How much charge puts PN²¹⁺'s 1sσ level at −200?

An electron in ℝ³ has H = −½Δ − λ(15/r_A + 7/r_B) in atomic units, with A and B fixed 0.15 apart. 1sσ is the lowest level with axial angular momentum 0. We enclose the coupling λ at which its energy is −200.

Bounds are rounded outwards (lower ones down, upper ones up), and the denominator ⟨P·WP⟩ is rounded down. Gaps come from the printed bounds.

Put ξ = (r_A+r_B)/0.15, η = (r_B−r_A)/0.15 and ψ = e^(−1.5ξ)P(ξ,η). Times 2r_Ar_B, the equation becomes LP = λWP, with W = 3.3ξ + 1.2η ≥ 2.1 and
LP = −(ξ²−1)(P_ξξ − 3P_ξ) − 2ξ(P_ξ − 1.5P) − (1−η²)(P_ηη − 2.25P) + 2ηP_η.
L is symmetric for the weight e^(−3ξ), under which ξ and η are independent, with ⟨ξ⟩ = 4/3, ⟨ξ²⟩ = 17/9, ⟨ξ³⟩ = 26/9, ⟨ξ⁴⟩ = 131/27, ⟨η²⟩ = 1/3, ⟨η⁴⟩ = 1/5, ⟨η⁶⟩ = 1/7, ⟨η⁸⟩ = 1/9 and ⟨η¹⁰⟩ = 1/11.

λ is the lowest eigenvalue of this problem, and Temple's bound needs a floor ρ under the second. The values of 1/λ are the eigenvalues of the attraction relative to −½Δ + 200. For one charge Z they are (1/20)Z times 1 (once), 1/2, 1/3, …, from hydrogen's levels at m = 0. By Weyl's inequality, the sum's second is at most A's second plus B's first. So 1/λ₂ ≤ (3/4)(1/2) + (7/20)(1), and ρ = 40/29 will do. Adding the two top ones already gives λ ≥ 10/11.

L acts as
L(1) = 2.25 + 3ξ − 2.25η²,
L(η) = 4.25η + 3ξη − 2.25η³,
L(η²) = −2 + 8.25η² + 3ξη² − 2.25η⁴,
L(η³) = −6η + 14.25η³ + 3ξη³ − 2.25η⁵,
L(ξ) = −3 + 0.25ξ + 6ξ² − 2.25ξη²,
so P = 8 + ξ + 7η + 6η² + 2η³ has LP = 3 + 24.25ξ + 17.75η + 6ξ² + 21ξη + 31.5η² + 15.75ξη² + 12.75η³ + 6ξη³ − 13.5η⁴ − 4.5η⁵ and WP = 26.4ξ + 9.6η + 3.3ξ² + 24.3ξη + 8.4η² + 19.8ξη² + 7.2η³ + 6.6ξη³ + 2.4η⁴.
Then ⟨P·LP⟩/⟨P·WP⟩ ≈ 878.479/772.801, the mean, is between 1.1367 and 1.1368, so λ ≤ 1.1368. The residual f = LP − 1.14WP is
3 − 5.846ξ + 6.806η + 2.238ξ² − 6.702ξη + 21.924η² − 6.822ξη² + 4.542η³ − 1.524ξη³ − 16.236η⁴ − 4.5η⁵.
Averaged over η, f² is about 76.386 − 162.95ξ + 121.07ξ² − 36.345ξ³ + 5.0086ξ⁴, and its exact coefficients give ⟨f²⟩ ≤ 7.11. The variance is at most ⟨f²/W⟩/⟨P·WP⟩, and W ≥ 2.1 puts that under 7.11/(2.1×772.801) ≤ 0.00439. Temple's bound, mean − variance/(ρ − mean), is λ ≥ 1.1367 − 0.00439/(40/29 − 1.1368) ≥ 1.118.

Goerisch's device recovers what W ≥ 2.1 wastes: for any polynomial w, ⟨f²/W⟩ ≤ 2⟨fw⟩ − ⟨Ww²⟩ + ⟨(f−Ww)²⟩/2.1. From 3.39 at w = 0, the best w of degrees (0,1) in ξ and η gives 2.33 (λ ≥ 1.1242), (1,2) gives 1.87 (λ ≥ 1.1267), (1,4) gives 1.44 (λ ≥ 1.1290), (2,6) gives 1.31 (λ ≥ 1.1297) and (4,8) gives 1.30 (λ ≥ 1.1297).

At w = 0, dropping any term but the 8 from 8 + ξ + 7η + 6η² + 2η³ leaves [0.70, 1.21] without 7η, [0.75, 1.17] without 6η², [1.074, 1.143] without 2η³ and [1.104, 1.137] without ξ.

Lehmann's method maximizes Temple's bound over all P of given degrees in ξ and η, still with ρ = 40/29. The small w has the same degrees as P, and the large w, which the gap refers to, one more in ξ and two more in η. Each row raises whichever degree turns out to help more.
degrees | λ ≥ (small w) | λ ≥ (large w) | λ ≤ | gap/λ | time
(0,0) | 0.200 | 0.728 | 1.250 | 46% | 2 ms
(0,1) | 0.784 | 0.968 | 1.167 | 18% | 3 ms
(0,2) | 1.074 | 1.105 | 1.139 | 3.0% | 4 ms
(0,3) | 1.109 | 1.124 | 1.137 | 1.1% | 6 ms
(1,3) | 1.1302 | 1.1324 | 1.1349 | 0.22% | 20 ms
(1,4) | 1.13386 | 1.13436 | 1.13478 | 0.037% | 20 ms
(2,4) | 1.13454 | 1.13464 | 1.13476 | 0.011% | 50 ms
(2,5) | 1.134688 | 1.134723 | 1.134751 | 0.0025% | 80 ms
(3,5) | 1.1347392 | 1.1347446 | 1.1347497 | 0.00045% | 0.1 s

By scaling, charges 15 and 7 at the distance 0.15λ have the energy (−200)/λ². By the virial theorem, distance times energy falls as they part, so PN²¹⁺ at 0.15 has 1sσ above (−200)/1.134744 ≥ −176.3.